Blume–Capel model on the square lattice, with J₁, J₂, J₃, J₄ and D

The infinite square lattice consists of the integer points (x, y), with metric R² = x² + y². Each site has a spin S = 0 or ±1, and H = Σ J SᵢSⱼ + Σ D Sᵢ², counting each pair once, with couplings labelled by symmetry class.

class | R² | example | pairs per site
1 | 1 | (0,0) to (1,0) | 2
2 | 2 | (0,0) to (1,1) | 2
3 | 4 | (0,0) to (2,0) | 2
4 | 5 | (0,0) to (2,1) | 4

Bound the ground-state energy per site, E₀, for (J₁, J₂, J₃, J₄, D) = (4, 1, −1, −1, −1), (4, −3, −1, −2, 2), (5, 3, −2, −3, 11) and (−4, −2, 1, 1, 3).

With spatial averages Q = ⟨S²⟩ and C = ⟨SᵢSⱼ⟩, the energy per site is E = 2J₁C₁ + 2J₂C₂ + 2J₃C₃ + 4J₄C₄ + DQ. An inequality that holds in every state of a small cluster can be averaged over all the cluster's symmetry images. That makes it a linear constraint on these moments in any configuration, periodic or not. Below, a, b, c, … are the values on a cluster's sites, in order, and brackets give the classes of their pairs. Each step adds a constraint that the last optimum violates, and minimizes E again. The steps were picked from a wider search, with the final certificate known.

For (4, 1, −1, −1, −1), E = −Q + 8C₁ + 2C₂ − 2C₃ − 4C₄. Term by term, E ≥ −17 at the moments (Q, C₁, C₂, C₃, C₄) = (1, −1, −1, 1, 1).
On the triangle a (0,0), b (2,1), c (1,2) [bc in class 2; ab, ac in 4], the integer N = b+c−2a has ⟨N⟩ = 0 and ⟨N²⟩ = 6Q + 2C₂ − 8C₄, so N(N−1) ≥ 0 gives L₁ = 3Q + C₂ − 4C₄ ≥ 0. It was −2 at the last optimum; now linear programming gives E ≥ −15 at (1, −1, −1, 1, 1/2).
On the right triangle a (0,0), b (2,0), c (0,1) [ac in 1; ab in 3; bc in 4], (a−2b+c)(a−2b+c−1) ≥ 0 gives L₂ = 3Q + C₁ − 2C₃ − 2C₄ ≥ 0. It was −1; now E ≥ −14 at (1, −1, −1, 1/2, 1/2).
On (0,0), (1,0), (0,1) [ab, ac in 1; bc in 2], ab + ac + bc ≥ −1 in all 3³ states, so L₃ = 1 + 2C₁ + C₂ ≥ 0. It was −2; now E ≥ −11 at (1, −1, 1, 0, 1).
On (0,0), (1,0), (2,1) [ab in 1; bc in 2; ac in 4], ab − ac − bc ≥ −1 in all 3³ states, so L₄ = 1 + C₁ − C₂ − C₄ ≥ 0. It was −2; now E ≥ −61/7 at (1, −3/7, −1/7, 4/7, 5/7).
On the sites of L₂, −ab + ac − bc ≥ −1 in all 3³ states, so L₅ = 1 + C₁ − C₃ − C₄ ≥ 0. It was −5/7; now E ≥ −51/7 at (1, −3/7, −1/7, −1/7, 5/7).
On the sites of L₁, −ab − ac + bc ≥ −1 in all 3³ states, so L₆ = 1 + C₂ − 2C₄ ≥ 0. It was −4/7; now E ≥ −7 at (1, −1/2, 0, 0, 1/2).
The certificate is E + 7 = (5/2)L₃ + L₄ + 2L₅ + (1/2)L₆ + (1 − Q), in which no term is negative. From above, a search of periodic cells suggests S = −1 where 2x + y ≡ 0, 1 mod 4; otherwise S = +1 (4-site cell). Per cell SᵢSⱼ sums to −4 over 8, 0 over 8, 0 over 8 and 8 over 16 pairs, which matches the optimum, so E₀ = −7.
Relative to the ordering energy (a uniformly random configuration’s energy minus this one’s), −2/3 + 7 = 19/3, the gap went 158%, 126%, 111%, 63%, 27%, 4.5%, 0, and dropping one constraint reopens it to 63% (L₃), 32% (L₄), 24% (L₅) or 4.5% (L₆). For general couplings the multipliers are (3J₁ + 2J₂ + 2J₃ + 2J₄)/4 on L₃, (J₁ − 2J₂ + 2J₃ − 2J₄)/2 on L₄, −2J₃ on L₅, (2J₂ + 2J₃ − J₁ − 6J₄)/4 on L₆ and −D on (1 − Q). Varying D alone, the proof holds for D ≤ 0.

For (4, −3, −1, −2, 2), E = 2Q + 8C₁ − 6C₂ − 2C₃ − 8C₄. With L₁ to L₆, E ≥ −22/3 at (1/3, −1, 1, 1, −1).
On (0,0), (2,0) [in class 3], (a−b)(a−b−1) ≥ 0 gives L₇ = Q − C₃ ≥ 0. It was −2/3; now E ≥ −50/7 at (3/7, −5/7, 3/7, 3/7, −1/7).
On the rectangle a (0,0), b (2,0), c (0,1), d (2,1) [ac, bd in 1; ab, cd in 3; ad, bc in 4], N = a−b+c−d has ⟨N⟩ = 0 and ⟨N²⟩ = 4Q + 4C₁ − 4C₃ − 4C₄, so N(N−1) ≥ 0 gives L₈ = Q + C₁ − C₃ − C₄ ≥ 0. It was −4/7; now E ≥ −6 at (0, −1, 1, 0, −1).
The certificate is E + 6 = 6L₄ + 2L₈. Take S = −1 everywhere. Per cell SᵢSⱼ sums to 2 over 2, 2 over 2, 2 over 2 and 4 over 4 pairs, and the moments are (1, 1, 1, 1, 1), so E₀ = −6.
Relative to the ordering energy, 4/3 + 6 = 22/3, the gap went 18%, 16%, 0, and dropping one constraint reopens it to 164% (L₄) or 16% (L₈).

For (5, 3, −2, −3, 11), E = 11Q + 10C₁ + 6C₂ − 4C₃ − 12C₄. With L₁ to L₈, E ≥ −11/3 at (0, −1/6, −2/3, 0, −1/6).
On the sites of L₁, 2a² + b² + c² − 3ab − 3ac + 2bc ≥ 0 in all 3³ states, so L₉ = 2Q + C₂ − 3C₄ ≥ 0. It was −1/6; now E ≥ −16/5 at (0, −1/5, −3/5, 0, −1/5).
On (0,0), (1,0) [in class 1], a² + b² + 2ab ≥ 0 in all 3² states, so L₁₀ = Q + C₁ ≥ 0. It was −1/5; now E ≥ −3 at (1/7, −1/7, −5/7, 1/7, −1/7).
On (0,0), (1,1) [in class 2], a² + b² + 2ab ≥ 0 in all 3² states, so L₁₁ = Q + C₂ ≥ 0. It was −4/7; now E ≥ −23/9 at (1/3, −1/3, −1/3, −1/9, 1/9).
On the square a (0,0), b (1,0), c (0,1), d (1,1), add these lines, whose means follow the arrows:
  a² + b² + c² + d² → 4Q
  2(ab + ac + bd + cd) → 8C₁
  2(ad + bc) → 4C₂
Over 3⁴ states the least sum is 0, so L₁₂ = Q + 2C₁ + C₂ ≥ 0. It was −2/3; now E ≥ −1 at (3/5, 0, −3/5, 2/5, 1/5).
The certificate is E + 1 = L₆ + 4L₈ + 2L₉ + 3L₁₂. Take S = −1 where 3x + y ≡ 0, 1 mod 6; S = +1 for 3, 4; otherwise S = 0 (6-site cell). Per cell SᵢSⱼ sums to −2 over 12, −4 over 12, 2 over 12 and 8 over 24 pairs, and the moments are (2/3, −1/6, −1/3, 1/6, 1/3), so E₀ = −1.
Relative to the ordering energy, 22/3 + 1 = 25/3, the gap went 32%, 26%, 24%, 19%, 0, and dropping one constraint reopens it to 8.0% (L₆), 18% (L₈), 6.0% (L₉) or 19% (L₁₂). The simpler choice of S = 0 everywhere has moments (0, 0, 0, 0, 0), so the certificate's nonzero term is L₆ = 1, and it lies 1 above the lower bound.

For (−4, −2, 1, 1, 3), E = 3Q − 8C₁ − 4C₂ + 2C₃ + 4C₄. With L₁ to L₁₂, E ≥ −18 at (0, 1, 1, −1, −1).
On the sites of L₁₁, (b−a)(b−a−1) ≥ 0 gives L₁₃ = Q − C₂ ≥ 0. It was −1; now E ≥ −15 at (1, 1, 1, −1, −1).
On (0,0), (1,0), (2,0) [ab, bc in 1; ac in 3], (a−2b+c)(a−2b+c−1) ≥ 0 gives L₁₄ = 3Q − 4C₁ + C₃ ≥ 0. It was −2; now E ≥ −11 at (1, 1, 1, 1, −1).
On the sites of L₄, (2b−a−c)(2b−a−c−1) ≥ 0 gives L₁₅ = 3Q − 2C₁ − 2C₂ + C₄ ≥ 0. It was −2; now E ≥ −9 at (1, 1/2, 1/2, −1, −1).
On the sites of L₁₄, −ab + ac − bc ≥ −1 in all 3³ states, so L₁₆ = 1 − 2C₁ + C₃ ≥ 0. It was −1; now E ≥ −7 at (1, 1, 0, 1, −1).
On a (0,−1), b (0,0), c (1,0), d (2,0), e (0,1), add:
  a² + c² + d² + e² → 4Q
  bc − (ab + be) − 2cd → −3C₁
  −2(ac + ce) → −4C₂
  2ae − bd → C₃
  2(ad + de) → 4C₄
Over 3⁵ states the least sum is 0, so L₁₇ = 4Q − 3C₁ − 4C₂ + C₃ + 4C₄ ≥ 0. It was −2; now E ≥ −5 at (1, 1, 1/2, 1, 0).
On a (1,−1), b (0,0), c (1,0), d (2,0), e (0,1), f (2,1), add:
  2c² → 2Q
  −2(ac + bc + cd) → −6C₁
  −2(ce + cf) → −4C₂
  bd → C₃
  ae + af + bf + de → 4C₄
Over 3⁶ states the least sum is −3, so L₁₈ = 3 + 2Q − 6C₁ − 4C₂ + C₃ + 4C₄ ≥ 0. It was −2; now E ≥ −43/13 at (9/13, 7/13, 9/13, 1/13, 5/13).
On (0,0), (2,0), (1,1) [ac, bc in 2; ab in 3], (2c−a−b)(2c−a−b−1) ≥ 0 gives L₁₉ = 3Q − 4C₂ + C₃ ≥ 0. It was −8/13, but (9/13, 7/13, 7/13, 1/13, 3/13) still reaches −43/13.
On the sites of L₁₄, a² + 2b² + c² − 3ab + 2ac − 3bc ≥ 0 in all 3³ states, so L₂₀ = 2Q − 3C₁ + C₃ ≥ 0. It was −2/13; now E ≥ −13/4 at (3/4, 1/2, 9/16, 0, 3/16).
The certificate is E + 13/4 = (5/8)L₁₆ + (1/8)L₁₇ + (7/8)L₁₈ + (3/8)L₂₀. Take S = 0 where x − y ≡ 0, 4 mod 8; S = −1 for 1, 2, 3; otherwise S = +1 (8-site cell). Per cell SᵢSⱼ sums to 8 over 16, 6 over 16, 0 over 16 and 0 over 32 pairs, and the moments are (3/4, 1/2, 3/8, 0, 0), so E₀ = −13/4.
Relative to the ordering energy, 2 + 13/4 = 21/4, the gap went 281%, 224%, 148%, 110%, 71%, 33%, 1.1%, 1.1%, 0, and dropping one constraint reopens it to 7.9% (L₁₆), 4.8% (L₁₇), 33% (L₁₈) or 1.1% (L₂₀). The simpler choice of S = −1 where y ≡ 0, 1 mod 4; otherwise S = +1 (4-site cell) has moments (1, 1/2, 0, 0, −1/2), so the certificate's nonzero terms are L₁₇ = 1/2 and L₂₀ = 1/2, and it lies (1/8)·(1/2) + (3/8)·(1/2) = 1/4 above the lower bound.

The searches whose results were kept took 0.6 s.